A one-dimensional complex A₃BC with contact forces

The real line holds three bosons A of mass 4 and charge −1, one particle B of mass 1 and charge −1 and one particle C of mass 4 and charge 6. H = Σpᵢ²/2mᵢ + Σgᵢⱼδ(xᵢ − xⱼ) over ten pairs (ħ = 1), with the charges' products g(AA) = 1, g(AB) = 1, g(AC) = −6 and g(BC) = −6. Is A₃BC stable, and where is the bottom E of its spectrum?

Decimal bounds are rounded outwards (lower ones down, upper ones up). Percentages come from the printed bounds.

A pair of reduced mass μ has the cusp exp(−κ|x|), with κ = −μg: κ(AA) = −1 × 2 = −2, κ(AB) = −1 × 4/5 = −4/5, κ(AC) = 6 × 2 = 12 and κ(BC) = 6 × 4/5 = 24/5. So AC is bound at −½ × 12 × 6 = −36 and BC is bound at −½ × 24/5 × 6 = −72/5.

Hall–Post: the internal kinetic energy is the sum of the pairs' relative ones with weights (mᵢ + mⱼ)/17, and each weight divides that pair's energy. Dropping the AA and AB repulsion leaves E ≥ −3 × 36/(8/17) − (72/5)/(5/17) = −13923/50 = −278.4600.

Barta: E is at least the least Hψ/ψ of any positive ψ. The product ψ of the ten cusps cancels every δ, and decays in each gap at the rate a = Σκ of the pairs spanning it. With vᵢ = −∂ᵢ ln ψ/mᵢ, the ten orderings up to reflection have
ordering | a | v | Hψ/ψ = −Σ½mv² | probability, rounded to sum to 1
AAABC | 36/5, 92/5, 168/5, 204/5 | −9/5, −14/5, −19/5, −36/5, 51/5 | −7126/25 | 0.0064
AAACB | 36/5, 92/5, 168/5, 12/5 | −9/5, −14/5, −19/5, 39/5, 12/5 | −878/5 | 0.1085
AABAC | 36/5, 92/5, 24, 204/5 | −9/5, −14/5, −28/5, −21/5, 51/5 | −1406/5 | 0.0089
AABCA | 36/5, 92/5, 24, 36/5 | −9/5, −14/5, −28/5, 21/5, 9/5 | −398/5 | 0.0506
AACAB | 36/5, 92/5, 56/5, 12/5 | −9/5, −14/5, 9/5, 11/5, 12/5 | −206/5 | 0.3255
AACBA | 36/5, 92/5, 56/5, 36/5 | −9/5, −14/5, 9/5, 4, 9/5 | −1078/25 | 0.1085
ABAAC | 36/5, 56/5, 24, 204/5 | −9/5, −4, −16/5, −21/5, 51/5 | −6958/25 | 0.0147
ABACA | 36/5, 56/5, 24, 36/5 | −9/5, −4, −16/5, 21/5, 9/5 | −1918/25 | 0.0832
ACAAB | 36/5, 24, 56/5, 12/5 | −9/5, −21/5, 16/5, 11/5, 12/5 | −374/5 | 0.2496
BAAAC | 12/5, 56/5, 24, 204/5 | −12/5, −11/5, −16/5, −21/5, 51/5 | −1382/5 | 0.0441
The least value, in AAABC, proves E ≥ −7126/25 = −285.0400. The probabilities go as 1/Πa, and averaging with their unrounded values gives E ≤ −510058/5875 ≤ −86.8183.

The v need not be a gradient. Squaring ∂ᵢ + mᵢvᵢ proves E ≥ −max Σ½mv² whenever the separation speeds of two neighbours, before and after their exchange, add up to at least −2g: −2 for AA, −2 for AB, 12 for AC and 12 for BC. The optimum rounds to this, with v reversed and negated in mirror images.
ordering | v | Σ½mv²
AAABC | −0.37, −1.37, −2.37, −7.23, 5.91 | 111.25405
AAACB | −1.29, −2.29, −3.29, 5.72, 4.58 | 111.3896
AABAC | −0.74, −1.74, −5.31, −2.45, 6.25 | 111.37845
AABCA | −2.14, −3.14, −6.73, 1.84, 5.14 | 111.13525
AACAB | −3.15, −4.15, 1.62, 4.61, 4.32 | 111.3742
AACBA | −3.22, −4.22, 2.16, 5.59, 3.88 | 111.41765
ABAAC | −1.08, −3.32, −1.75, −2.75, 6.41 | 111.2702
ABACA | −2.69, −4.97, −3.38, 2.24, 5.08 | 111.31945
ACAAB | −4.99, −2.41, 3.82, 2.82, 3.1 | 111.311
BAAAC | −1.27, −1.03, −2.03, −3.03, 6.39 | 111.19605
In AACAB, for instance, AA has 2 × (−1) = −2, AC has 5.77 + 6.23 = 12 with ACAAB, CA has 2.99 + 9.01 = 12 with AAACB and AB has −0.29 − 1.71 = −2 with AACBA. Hence E ≥ −111.41765.

For an upper bound, let the rate in a gap depend freely on the two groups that it separates: a = 12.3 for A–A₂BC, 3.4 for B–A₃C, 32.8 for C–A₃B, 23 for A₂–ABC, 15.9 for AB–A₂C, 26 for AC–A₂B and 30.4 for BC–A₃.
ordering | probability | v | Σ½mv² | contacts Σga
AAABC | 0.0149 | −3.075, −2.675, −1.85, −2.4, 8.2 | 177.4 | 12.3 + 23 + 30.4 − 196.8 = −131.1
AAACB | 0.1437 | −3.075, −2.675, −1.85, 6.75, 3.4 | 137.0 | 12.3 + 23 − 182.4 − 20.4 = −167.5
AABAC | 0.0174 | −3.075, −2.675, −3, −1.7, 8.2 | 178.0 | 12.3 + 23 + 26 − 196.8 = −135.5
AABCA | 0.0465 | −3.075, −2.675, −3, 3.425, 3.075 | 80.10 | 12.3 + 23 − 156 − 73.8 = −194.5
AACAB | 0.2748 | −3.075, −2.675, 1.775, 3.125, 3.4 | 64.84 | 12.3 − 138 − 95.4 + 3.4 = −217.7
AACBA | 0.0760 | −3.075, −2.675, 1.775, 3.6, 3.075 | 64.92 | 12.3 − 138 − 95.4 + 12.3 = −208.8
ABAAC | 0.0252 | −3.075, −3.6, −2.525, −1.7, 8.2 | 178.4 | 12.3 + 15.9 + 26 − 196.8 = −142.6
ABACA | 0.0672 | −3.075, −3.6, −2.525, 3.425, 3.075 | 80.52 | 12.3 + 15.9 − 156 − 73.8 = −201.6
ACAAB | 0.2431 | −3.075, −3.425, 2.525, 3.125, 3.4 | 80.44 | −73.8 − 156 + 15.9 + 3.4 = −210.5
BAAAC | 0.0912 | −3.4, −3.125, −2.525, −1.7, 8.2 | 178.3 | 3.4 + 15.9 + 26 − 196.8 = −151.5
The unrounded entries give E ≤ −97.6248, and sums of 3, 8 and 24 such functions, with identical particles told apart and then symmetrized, give −98.8898, −100.3909 and −101.6004 (3.7 s).

Against E ≤ −101.6004, relative gaps are 174% for Hall–Post, 181% for Barta and 9.6% for the unrounded v, whose bound is −111.3167 (30 ms). Dropping the AA repulsion lowers that to −128.242. Dropping the AB repulsion lowers that to −120.052.

The same bound on the fragments gives thresholds of at least −104.4133 for B + A₃C, at least −81.0246 for A + A₂BC, at least −71.5074 for AB + A₂C, at least −48.2293 for A₂ + ABC, −36 for AC + A₂B, −72/5 for BC + A₃ and 0 for C + A₃B. The upper bound is not below the value for B + A₃C, so stability is left open.